Magnetization steps of spins 1/2 on a 14-site fragment of the simple cubic lattice

All 14 sites have spin s = 1/2. H = Σ J Sᵢ·Sⱼ over 21 bonds:
J = 1 on 1–3, 1–7, 2–3, 2–9, 3–4, 3–5, 3–10, 4–11, 5–13, 6–7, 6–9, 7–8, 7–10, 8–11, 9–10, 9–12, 10–11, 10–13, 11–14, 12–13, 13–14
Bound the lowest energy E(S) of each total spin. With M the total Sᶻ, which M are provably the ground state's in H − hM?

Bounds on E(S) are rounded outwards (lower ones down, upper ones up), and the largest ε is rounded up. Gaps, steps and percentages come from the printed numbers.

The polarized state has E(7) = 21×0.25 = 5.25. A magnon Σ uᵢS⁻ᵢ lowers this by ε if εuᵢ = Σⱼ J sⱼ(uᵢ − uⱼ). Here Σⱼ J sⱼ is 1 on {1,2,4,5,6,8,12,14}, 2.5 on {3,10} and 2 on {7,9,11,13}, which leads to ε(ε − 1/2)²(ε − 1)³(ε − 5/2)²(ε² − 3ε + 7/4)(ε⁴ − 9ε³ + (111/4)ε² − (67/2)ε + 49/4) = 0. The largest ε is the top root of ε⁴ − 9ε³ + (111/4)ε² − (67/2)ε + 49/4, just under 3.7494. Magnons are bosons whose hard cores and SᶻSᶻ repulsion (J > 0) only raise the energy, so E(7 − k) ≥ 5.25 − 3.7494k, and ε is the saturation field.

For S = 3, split H − (294/121)M into solvable pieces and their symmetry images, whose minima add up to a lower bound. S(A) sums the spins on the sites A, and a ⊗ b → c gives the sizes of two spins and of their sum. M′ is a piece's own M:
  (67/242) S₃·S(1,2) − (201/484)M′ is least at 1/2 ⊗ 1 → 1/2: (67/242)×(−1) − (201/484)×(1/2) = −469/968; likewise S₃·S(1,4), S₃·S(2,5) and S₃·S(4,5)
  (7/242) S₃·S(1,10) − (21/484)M′ is least at 1/2 ⊗ 1 → 1/2: (7/242)×(−1) − (21/484)×(1/2) = −49/968; likewise S₃·S(2,10), S₃·S(4,10) and S₃·S(5,10)
  (65/242) S₃·S(1,2,4,5,10) is least at 1/2 ⊗ 5/2 → 2: (65/242)×(−7/4) = −455/968
  (13/44) S₇·S(1,6) − (39/88)M′ is least at 1/2 ⊗ 1 → 1/2: (13/44)×(−1) − (39/88)×(1/2) = −91/176 [8 images]
  (7/242) S₇·S(6,8) − (21/484)M′ is least at 1/2 ⊗ 1 → 1/2: (7/242)×(−1) − (21/484)×(1/2) = −49/968; likewise S₉·S(6,12), S₁₁·S(8,14) and S₁₃·S(12,14)
  (63/242) S₇·S(1,6,8) − (63/121)M′ is least at 1/2 ⊗ 3/2 → 1: (63/242)×(−5/4) − (63/121)×1 = −819/968; likewise S₉·S(2,6,12), S₁₁·S(4,8,14) and S₁₃·S(5,12,14)
  (5/242) S₁₀·S(3,7,9,11,13) is least at 1/2 ⊗ 5/2 → 2: (5/242)×(−7/4) = −35/968
  (18/121) S(1,10)·S(3,7) − (18/121)M′ is least at 1 ⊗ 1 → 0: (18/121)×(−2) − (18/121)×0 = −36/121; likewise S(2,10)·S(3,9), S(3,11)·S(4,10) and S(3,13)·S(5,10)
  (201/484) S(6,10)·S(7,9) − (201/484)M′ is least at 1 ⊗ 1 → 0: (201/484)×(−2) − (201/484)×0 = −201/242; likewise S(7,11)·S(8,10), S(9,13)·S(10,12) and S(10,14)·S(11,13)
Bonds in several pieces get their full J: 2×67/242 + 65/242 + 18/121 + 7/242 = 1 on 1–3; 2×13/44 + 63/242 + 18/121 = 1 on 1–7; 65/242 + 4×18/121 + 4×7/242 + 5/242 = 1 on 3–10; 201/484 + 13/44 + 63/242 + 7/242 = 1 on 6–7; 2×201/484 + 18/121 + 5/242 = 1 on 7–10 (and bonds equivalent by symmetry). The pieces' fields total 63/121 + 2×39/88 + 2×201/484 + 18/121 + 21/484 = 294/121 on 1, 2, 4, 5, 7, 9, 11, 13; 4×201/484 + 4×18/121 + 4×21/484 = 294/121 on 3, 10; 2×63/121 + 2×39/88 + 201/484 + 2×21/484 = 294/121 on 6, 8, 12, 14. The sum is −4×469/968 − 4×49/968 − 455/968 − 8×91/176 − 4×49/968 − 4×819/968 − 35/968 − 4×36/121 − 4×201/242 = −7203/484, so at M = S, E(S) ≥ −7203/484 + (294/121)S.

A moment bound minimizes ⟨H⟩ requiring only ⟨O†O⟩ ≥ 0 for spin polynomials O of a given degree (at degree 3, scalars and vectors on connected sites), and that S² acts as S(S+1) in the moments used. From degree 2 it also uses two facts about a sector's lowest state: ⟨[H, Sᵢ·Sⱼ×Sₖ]⟩ = 0, and ⟨[O, [H, O]]⟩ ≥ 0 for O = Σ c Sᵢ·Sⱼ. At S = 3 the sizes are 20 (<0.1 s), 449 (0.7 s) and 1405 (3 s) moments. Certified bounds on E(S), with the pieces retuned for each S:
S | multiplets | magnons ≥ | pieces ≥ | degree 1 ≥ | degree 2 ≥ | degree 3 ≥ | trial ≤
6 | 13 | 1.500 | 1.450 | −9.210 | 1.500 | 1.500 | 1.501
5 | 77 | −2.249 | −2.120 | −11.846 | −1.410 | −1.360 | −1.355
4 | 273 | −5.999 | −5.040 | −14.022 | −3.919 | −3.840 | −3.811
3 | 637 | −9.748 | −7.593 | −15.751 | −5.968 | −5.895 | −5.859
2 | 1001 | −13.497 | −7.750 | −14.473 | −7.436 | −7.411 | −7.400
1 | 1001 | −17.247 | −7.750 | −13.158 | −6.895 | −6.798 | −6.672
0 | 429 | −20.996 | −7.750 | −11.337 | −6.422 | −6.297 | −6.221

Relative to the spectrum's width, about 5.25 + 7.4 = 12.65, the worst gaps to the trial energies are 117% for magnons (at S = 0), 14% for pieces (at S = 3), 85% for degree 1 (at S = 6), 1.8% for degree 2 (at S = 1) and 1.0% for degree 3 (at S = 1).

M = S is lowest wherever its trial energy − hS is below the lower bound − hS′ of every other spin S′. That proves these steps below saturation:
  M = 2 between h = 0 and −5.895 + 7.4 = 1.505
  M = 3 between h = −5.859 + 7.411 = 1.552 and −3.84 + 5.859 = 2.019
  M = 4 between h = −3.811 + 5.895 = 2.084 and −1.36 + 3.811 = 2.451
  M = 5 between h = −1.355 + 3.84 = 2.485 and 1.5 + 1.355 = 2.855
  M = 6 between h = 1.501 + 1.36 = 2.861 and 5.25 − 1.501 = 3.749
The widest of these, at 2/7 of the full M, spans 40% of the saturation field. With the upper and lower bounds swapped, the same test shows that S = 0 and 1 are never lowest at any h ≥ 0. The graph is bipartite, so Lieb–Mattis gives S = 2 at h = 0 without any numerics.